From density inequalities to an energy bound: Xe³²⁺

Xe³²⁺ (titanium-like xenon) has 22 electrons and a fixed nucleus, with H = Σᵢ(−½∇ᵢ² − 54/rᵢ) + W (continuum, nonrelativistic, atomic units), where W sums 1/rᵢⱼ over 231 pairs. A state with density ρ has kinetic energy T ≥ K∫ρ^(5/3) with K = 2.235 (Lieb–Thirring, with Frank, Hundertmark, Jex and Nam's constant), and ⟨W⟩ ≥ D(ρ) − C∫ρ^(4/3) with C = 1.68 (Lieb–Oxford), where D is the Hartree energy. Use them to bound Xe³²⁺'s lowest energy E.

Bounds are rounded outwards (lower ones down, upper ones up). Gaps and percentages come from the printed numbers.

The Hartree–Fock determinant [Ar] 3d⁴ ⁵D gives E ≤ −6530. It has T = 6530 against K∫ρ^(5/3) = 4746, and a repulsion 130 below its Hartree energy against the allowance C∫ρ^(4/3) = 277 (ρ spherically averaged). So Lieb–Thirring gives away 1784, or 27% of T, and Lieb–Oxford 147.

Without W, Lieb–Thirring gives E ≥ −1.471 × 54² × 22^(1/3) ≥ −12020, where the exact shells give −54²(2/2 + 8/8 + 12/18) ≥ −7776. To keep W, use D(ρ) ≥ ∫Vρ − D(σ), which drops D(ρ − σ) ≥ 0. Here σ is a sum of Gaussians of charges q and radii a, with the potential V = Σq erf(r/a)/r. Then E ≥ 22μ − D(σ) + ∫min[Kρ^(5/3) − Cρ^(4/3) − (54/r − V + μ)ρ], minimized over ρ at each point. With (q, a) = (0.26, 0.004), (1.5, 0.019), (5.9, 0.058), (14.5, 0.16) and μ = −84, E ≥ −10506. That is still 2730 below the bare shells.

Instead, apply Lieb–Thirring only to a share ε of T, just to tame the concave term, and keep the rest exact. As f(ρ) = εKρ^(5/3) − Cρ^(4/3) ≥ −C²ρ/(4εK), that costs about εT + 22C²/(4εK) = 6530ε + 6.95/ε, which suggests ε ≈ 0.033. The full bound is best at ε = 0.032, which leaves 22 electrons in h = −0.484∇² − 54/r + V − C²/(0.128K), a shift of about 9.87. Then (q, a) = (1.3, 0.017), (6.5, 0.07), (14.3, 0.23) gives D(σ) ≤ 1294.72 (the unrounded sum of self-energies near 39.7, 241, 355 and cross terms near 132, 91.0, 436) and, per electron, the lower bounds 1s² −1295.95, 2s² −247.00, 2p⁶ −235.71, 3s² −92.30, 3p⁶ −87.95, 3d⁴ −80.64, so E ≥ −5535.02 − 1294.72 ≥ −6830.

A better line under f is a tangent to its convex envelope g, taken at the local value of σ: f(ρ) ≥ g(σ) + g′(σ)(ρ − σ). For ε = 0.043, g = f above ρ = (C/(2εK))³ = 668, where the determinant has about 6.6 electrons. Now h = −0.4785∇² − 54/r + V + g′(σ), with (q, a) = (0.2, 0.0088), (1.3, 0.02), (6.5, 0.072), (14.1, 0.23). The tables give its terms at a few radii (adding V's parts as rounded), and then its filled levels beside the unscreened ones.

r | σ | V | g′(σ)
0.02 | 14100 | 10 + 55 + 99 + 69 = 233 | 39.4
0.05 | 2190 | 4 + 26 + 88 + 68 = 186 | −2.08
0.1 | 627 | 2 + 13 + 62 + 65 = 142 | −7.34
0.2 | 99.1 | 1.0 + 6.5 + 32.5 + 55.1 = 95.1 | −7.34
0.5 | 1.84 | 0.4 + 2.6 + 13.0 + 28.1 = 44.1 | −7.34

subshell | electrons | −54²/(1.914n²) | determinant's orbital energy | level ≥
1s | 2 | −1524 | −1279 | −1259.74
2s | 2 | −381 | −243 | −243.02
2p | 6 | −381 | −231 | −233.45
3s | 2 | −169 | −85.9 | −89.87
3p | 6 | −169 | −81.2 | −85.92
3d | 4 | −169 | −74.5 | −79.00

With D(σ) ≤ 1308.23 (the unrounded sum of self-energies near 1.81, 33.7, 234, 345 and cross terms near 13.4, 20.2, 13.8, 128, 89.6, 429) and ∫[σg′(σ) − g(σ)] ≤ 64.89, E ≥ −5417.48 − 1308.23 − 64.89 ≥ −6791. Other shares, with σ refitted, give:

ε | constant shift: E ≥ | tangent: E ≥ | gain
0.01 | −7161 | −7161 | none
0.02 | −6879 | −6873 | 6
0.09 | −7112 | −6852 | 260
0.2 | −8036 | −7072 | 964

Evaluating each step in the determinant splits the gap (uncertified):

step | constant, ε = 0.032 | tangent, ε = 0.043
Lieb–Oxford | 147.0 | 147.0
Lieb–Thirring on εT | 57.1 | 76.7
replacing f by a line | 91.8 | 33.9
D(ρ − σ) | 0.3 | 0.5
the rest (orbital relaxation, mesh and rounding) | 3.8 | 2.9

The pointwise, constant and tangent bounds miss the determinant by 61%, 4.6% and 4.0% of its energy. In the last, Lieb–Oxford causes 56% of the gap. The bound −6791 closes 79% of the bare shells' gap. Onsager's smearing, which needs no share of T, gives the best bound, E ≥ −6647. The pointwise, constant and tangent bounds took 0.3, 0.6 and 4 seconds, but the constant one started from the σ of Onsager's bound, which took 1.